Temple and Schur bounds for V₅ as a 5-site fragment of the triangular lattice

All 5 sites are V⁴⁺ (s = 1/2). H = Σ J Sᵢ·Sⱼ over 6 bonds (model values, cm⁻¹):
J = 80 on 3–5
J = 60 on 2–3, 2–4, 4–5
J = 20 on 1–2, 3–4
Bound E(S), the lowest energy of total spin S, and find the ground state's spin.

Bounds are rounded outwards (lower ones down, upper ones up), and the terms of Schur's sum are rounded up. Errors and differences come from the printed numbers.

With S(…) summing spins, H is H₀ = 20 S₃·S₄ + 60 S(2,5)·S(3,4) plus V = 20 S₁·S₂ + 20 S₃·S₅. If S(2,5), S(3,4) and S(2,3,4,5) have spins a, b and c, H₀ has Kambe's levels ε = −30 a(a+1) − 20 b(b+1) + 30 c(c+1) − 15. Piece by piece,
  20 S₁·S₂ ≥ −20×(1/2)×(1/2 + 1) = −15
  20 S₃·S₅ ≥ −20×(1/2)×(1/2 + 1) = −15
So V ≥ −15 − 15 = −30.

By Weyl, a sector's nth level is at least its nth ε − 30; ρ is this bound for n = 2. Its first Kambe state has ⟨H⟩ = η ≥ E, where each bond of V adds J × projection factors × the dot product of the groups it joins. V's squared elements w to other states follow from 6j symbols, and only nonzero ones are listed. Temple gives E ≥ η − Σw/(ρ − η) if η < ρ. The Schur complement gives E ≥ L if L < ρ and Σ w/(ε − 30 − L) ≤ η − L.

S = 1/2, 5 multiplets: (a, b, c) = (1, 1, 0) at ε = −115, (1, 1, 1) at −55, (0, 0, 0) at −15, (1, 0, 1) at −15, …
  η = −115 + 0 + 20×(1/2)×(1/2)×(−2) = −125, and ρ = −85.
  To (1, 1, 1) at −55: w = 20²×1/8 = 50
  To (0, 0, 0) at −15: w = 20²×3/16 = 75
  To (0, 1, 1) at 5: w = 20²×1/16 = 25
  Temple: E ≥ −125 − 150/40 ≥ −128.75.
  Schur: L = −127.34 works, as 50/42.34 + 75/82.34 + 25/102.34 ≤ 1.181 + 0.911 + 0.245 = 2.337 ≤ 2.34.

S = 3/2, 4 multiplets: (a, b, c) = (1, 1, 1) at ε = −55, (1, 0, 1) at −15, (0, 1, 1) at 5, (1, 1, 2) at 65.
  η = −55 + 20×(1/4)×(1/2) + 20×(1/2)×(1/2)×(−1) = −57.5, and ρ = −45.
  To (1, 0, 1) at −15: w = 20²×1/8 = 50
  To (0, 1, 1) at 5: w = (20 − 2×20)²×1/32 = 12.5
  To (1, 1, 2) at 65: w = 20²×5/64 = 31.25
  Temple: E ≥ −57.5 − 93.75/12.5 ≥ −65.00.
  Schur: L = −61.25 works, as 50/16.25 + 12.5/36.25 + 31.25/96.25 ≤ 3.077 + 0.345 + 0.325 = 3.747 ≤ 3.75.

Diagonalization certifies −126.853 ≤ E(1/2) ≤ −126.852. Errors from that upper end, relative to η − E ≈ −125 + 126.852 = 1.852, with Schur and Ritz keeping the lowest Kambe states exactly:
  Weyl: ≥ −145 (980%)
  Temple: ≥ −128.75 (102%)
  1 state: ≥ −127.34 (26%), ≤ −125 (100%)
  2 states: ≥ −127.17 (17%), ≤ −125.82 (56%)
  4 states: ≥ −126.96 (5.8%), ≤ −126.50 (19%)
With the true second level, about −68.10, in place of ρ, Temple's formula would give −125 − 150/56.9 ≈ −127.64, an error of 43%.

For other spins Weyl gives E(5/2) ≥ 35 from (1, 1, 2). So S = 1/2 is lowest, by between −61.25 + 126.852 = 65.602 and −57.5 + 126.853 = 69.353 cm⁻¹.